The Hartree–Fock weight in the trans-stilbene radical cation, from energy moments

The trans-stilbene radical cation, C₁₄H₁₂⁺, has the SMILES C(=C/c1ccccc1)\c1ccccc1 when neutral, whose order numbers its heavy atoms. It is held planar, with these (y, z) in Å and their images under (y, z) → (−y, −z): C1 (−0.47, −0.51), C3 (0.20, 1.91), C4 (1.31, 2.81), C5 (1.12, 4.18), C6 (−0.19, 4.69), C7 (−1.30, 3.83), C8 (−1.12, 2.46). Hydrogens lie on the outer bisectors, with C–H = 1.09 Å. Ĥ is the Coulomb Hamiltonian of 7 of its 13 valence π electrons (88 electrons in all are frozen) in 8 orbitals: π₄² π₅² π₆² π₇¹ of Hartree–Fock (ROHF) in 6-31G, and the lowest 4 of the 7 virtual π combinations closest to the STO-3G space. Its rounded integrals define a finite-basis problem, not the continuum one. Energies are in mEh, with totals counted from E(ROHF) = −536.708 Eh. The spin-averaged Fock levels are π₄ −490 (16% each on C3 and C9), π₅ −486, π₆ −486, π₇ −321 (24% each on C1 and C2), π₈ −25 (18% each on C1 and C2), π₉ 92 (14% each on C12 and C6), π₁₀ 94 and π₁₁ 95. Percentages are uncertified weights of orbitals on atoms and, below, of vectors in excitations i → a of the ROHF determinant (only the largest are listed).

ψ is the lowest of 1176 ²Au states (in C₂h), with energy E₀. Bound w = |⟨Φ|ψ⟩|², for the ROHF determinant Φ, from its Lanczos coefficients a_k (diagonal) and b_k, which encode its energy moments, and a sharp floor under the second level. Bounds are rounded outwards. Widths are taken from the printed bounds; other table entries, intermediate steps and diagnostics use unrounded values.

As exceptions, (V/D)², the share of the variance and the share of the slack come from the printed numbers.

The second ²Au level (85% π₆ → π₇), rounded down, is β = 55. A verified Cholesky factorization of Ĥ − β plus a rank-one term proves that only ψ lies below it (this step needs the whole matrix, and is not timed below). So w is Φ's whole weight below 55. These are the heaviest excitations in ψ, each with the norm V and mean energy D of its part of ĤΦ, and the first-order weight (V/D)² (all uncertified):
excitation | coupling V | energy D | (V/D)² | weight in ψ
π₅ π₆ → π₁₀ π₁₁ | 72 | 1080 | 0.0044 | 0.0098
π₆² → π₁₀² | 40 | 837 | 0.0023 | 0.0032
π₄ → π₈ | 20 | 357 | 0.0031 | 0.0031
π₅² → π₁₀² | 41 | 843 | 0.0024 | 0.0030
π₅ π₆ → π₉ π₁₀ | 36 | 966 | 0.0014 | 0.0026

Their V² make up 30% of the variance, b₁² = 182.71². With a₁ = 0, Cantelli's inequality gives w ≥ 55²/(55² + 182.71²) ≈ 0.083. Next, a₂ = 758.45, so the Ritz values are 379.225 ∓ √(379.225² + 182.71²) = −41.72 and 800.17. As E₀ is below the first, averaging (Ĥ − 800.17)² in Φ gives w ≤ (182.71² + 800.17²)/841.89² ≈ 0.951 (Gauss). For the other side, the pivots of the Lanczos matrix minus β start from d₁ = −55, with d₂ = 758.45 − 55 + 182.71²/55 = 1310.4. Closing the chain with a* = β + b₂²/d₂ = 55 + 270.71²/1310.4 = 110.9 makes β an eigenvalue, with the levels −75.6, 55 and 890 (Gauss–Radau) and the lowest eigenvector (1, −0.4140, 0.6007). No spectrum with these moments has less weight below β (Chebyshev–Markov–Stieltjes), so w ≥ 1/(1 + 0.4140² + 0.6007²) ≈ 0.652.

Repeating this for 9 steps (11 ms to find a_k and b_k), the lowest levels also enclose E₀ (Lehmann, Ritz). The last column uses the uncertified w = 0.93460:
k | a_k | b_k | d_k | a* | E₀ ≥ | E₀ ≤ | w ≥ | w ≤ | width/(1 − w)
1 | 0 | 183 | −55 | −552 | −607.0 | 0 | 0.083 | 1 | 14
2 | 758 | 271 | 1310 | 111 | −75.7 | −41.7 | 0.652 | 0.951 | 4.6
3 | 1182 | 472 | 1071 | 263 | −50.1 | −44.8 | 0.876 | 0.941 | 0.99
4 | 1139 | 572 | 876 | 429 | −47.0 | −45.5 | 0.916 | 0.938 | 0.34
5 | 1375 | 672 | 946 | 532 | −46.18 | −45.70 | 0.9277 | 0.9359 | 0.13
6 | 1272 | 537 | 740 | 445 | −45.96 | −45.79 | 0.9317 | 0.9350 | 0.050
7 | 1543 | 607 | 1098 | 391 | −45.857 | −45.813 | 0.93372 | 0.93470 | 0.015
8 | 1670 | 781 | 1280 | 532 | −45.831 | −45.817 | 0.93432 | 0.93464 | 0.0049
9 | 1931 | 862 | 1399 | 587 | −45.8228 | −45.8189 | 0.93451 | 0.93462 | 0.0017

At k = 3, 90% of the slack is in the lower bound, whose spectrum puts 0.071 at 55. The true second level has 1.4×10⁻⁸, and the heaviest excited levels have 0.0057 at 569 (13% π₄ π₅ → π₈ π₁₀), 0.0090 at 611 (22% π₄ π₇ → π₈ π₉) and 0.0038 at 642 (11% π₄ π₇ → π₈ π₉), uncertified. Lowering β to 5 or −26 would leave w ≥ 0.746 or 0.342. Knowing E₀ = −45.82 would give Eckart's w ≥ 55/100.82 ≈ 0.545, and Gordon's w ≤ 1/(1 + (45.82/182.71)²) ≈ 0.941, and then [0.903, 0.937] at k = 2, [0.9281, 0.9353] at k = 3 and [0.9325, 0.9348] at k = 4.